The head of the 1 ← 0 band of ⁶⁹Ga¹²⁸Te

For the ²Σ⁺ state of ⁶⁹Ga¹²⁸Te, with electron spin ignored, let ρ = r/(2.435 Å) > 0 be the scaled bond length and z = 1 − 1/ρ. At rotational quantum number J, in cm⁻¹,

H_J = 0.06348(−d²/dρ² + J(J + 1)/ρ²) + V, V = 234600z² − 413000z³ − 192000z⁴ − 243000z⁵ + 23000000z⁶.

The constant B = 0.06348 belongs to the reduced mass 44.789 u. V was fitted to B3LYP/def2-TZVPP energies from 2.24 to 2.73 Å (rms error 0.7 cm⁻¹ about its unrounded minimum) and made to keep a single well outside that range; the rounded numbers define H_J.

Its eigenvalues are E(v, J), v = 0, 1, …. The R branch has lines R(J) = E(1, J + 1) − E(0, J). Find a J at which they stop rising and turn back, and prove it. All claims are about this model, not about experiment.

Bounds, including derived ones, are rounded outwards (lower ones down, upper ones up). Widths come from the rounded bounds, not all of which are printed.

An uncertified grid solution has rotational constants B₀ = 0.0633429 and B₁ = 0.0630674. With m = J + 1 the lines are then near 242.15 + 0.1264103m − 0.0002755m², highest at J ≈ 228.4. The centrifugal term −4Dm³, with D = 0.06348²/234600 = 1.72×10⁻⁸, moves this to 211.504, and the grid's own lines peak at J = 205. A proof needs opposite signs for

R(205) − R(204) = E(1, 206) − E(1, 205) − E(0, 205) + E(0, 204),
R(206) − R(205) = E(1, 207) − E(1, 206) − E(0, 206) + E(0, 205).

Upper bounds alone decide neither. Sharp lower bounds up to v = 1 need a rough one on v = 2. Sturm's theorem gives V ≥ 172000(z + 0.002)² − 3 on z < 1. This Kratzer potential has the exact levels 172000·1.002²·(1 − g/n²) − 3, with g = 172000/0.06348 = 2709514.81 and n = v + ½ + √(g + (J + ½)²). Hence E(2, 204) ≥ 3133.3 (n = 1661.214881), E(2, 205) ≥ 3158.5 (n = 1661.338466), E(2, 206) ≥ 3183.9 (n = 1661.462645) and E(2, 207) ≥ 3209.3 (n = 1661.587417).

At J = 206, the 2 functions ρ^(1866.7 + k) exp(−1840ρ), k = 0, 1, have Ritz values θ = 2791.237, 3021.512, rounded up. The residuals (H − θᵢ)φᵢ of the Ritz vectors have the Gram matrix

G ≈ [19.00, −2.988; −2.988, 73.71].

The distances to 3183.9 are d = 392.7, 162.4. Lehmann's lower bounds are the eigenvalues of the matrix form of Temple's formula,

θᵢδᵢⱼ − Gᵢⱼ/√(dᵢdⱼ) ≈ [2791.188, 0.012; 0.012, 3021.058],

namely E(0, 206) ≥ 2791.187 and E(1, 206) ≥ 3021.057.

The table's first two rows take their upper bounds from ρ^1866.7 to ρ^1867.7, times exp(−1840ρ), and each later row adds one power at either end. Widths of enclosures are relative to 2B = 0.12696, the spacing of lines near the band's origin. Bounds that are not printed are kept to 7 decimals. Lehmann's times leave out optimizing the Kratzer potential and the exponents.

lower bounds | width of E(0, 206) | width of E(1, 206) | R(205) − R(204) | R(206) − R(205) | time
Kratzer | 12700% | 32900% | [−58, 58] | [−58, 58] | 200 ms
Lehmann, 2 functions | 39% | 358% | [−0.6, 0.6] | [−0.6, 0.6] | 20 ms
Lehmann, 4 functions | 0.24% | 355% | [−0.46, 0.46] | [−0.46, 0.46] | 20 ms
Lehmann, 6 functions | 0.025% | 0.40% | [−0.0005, 0.0007] | [−0.0012, 0.0000] | 20 ms
Lehmann, 8 functions | 7.9×10⁻⁵% | 0.0058% | [0.000111, 0.000126] | [−0.000592, −0.000575] | 30 ms
Lehmann, 10 functions | 7.9×10⁻⁵% | 0.00032% | [0.0001188, 0.0001198] | [−0.0005837, −0.0005827] | 40 ms

Both signs are first decided with 8 functions. The last row gives

J | E(0, J) | E(1, J + 1) | R(J)
204 | [2740.3543953, 2740.3543954] | [2996.0351452, 2996.0351456] | [255.6807498, 255.6807503]
205 | [2765.7225883, 2765.7225884] | [3021.4034575, 3021.4034579] | [255.6808691, 255.6808696]
206 | [2791.2085191, 2791.2085192] | [3046.8888051, 3046.8888055] | [255.6802859, 255.6802864]

So the R branch of ⁶⁹Ga¹²⁸Te turns back at J = 205, about 13.5 cm⁻¹ above the band's origin. The rigid estimate 228.4 is 23 lines too late, and the corrected one, 211.504, is 7 lines too late.

Gaps and ratios use the printed bounds unless stated. Intermediate decimals and uncertified values are each rounded from full precision, but the formula for the lines and both estimates of J use the printed constants.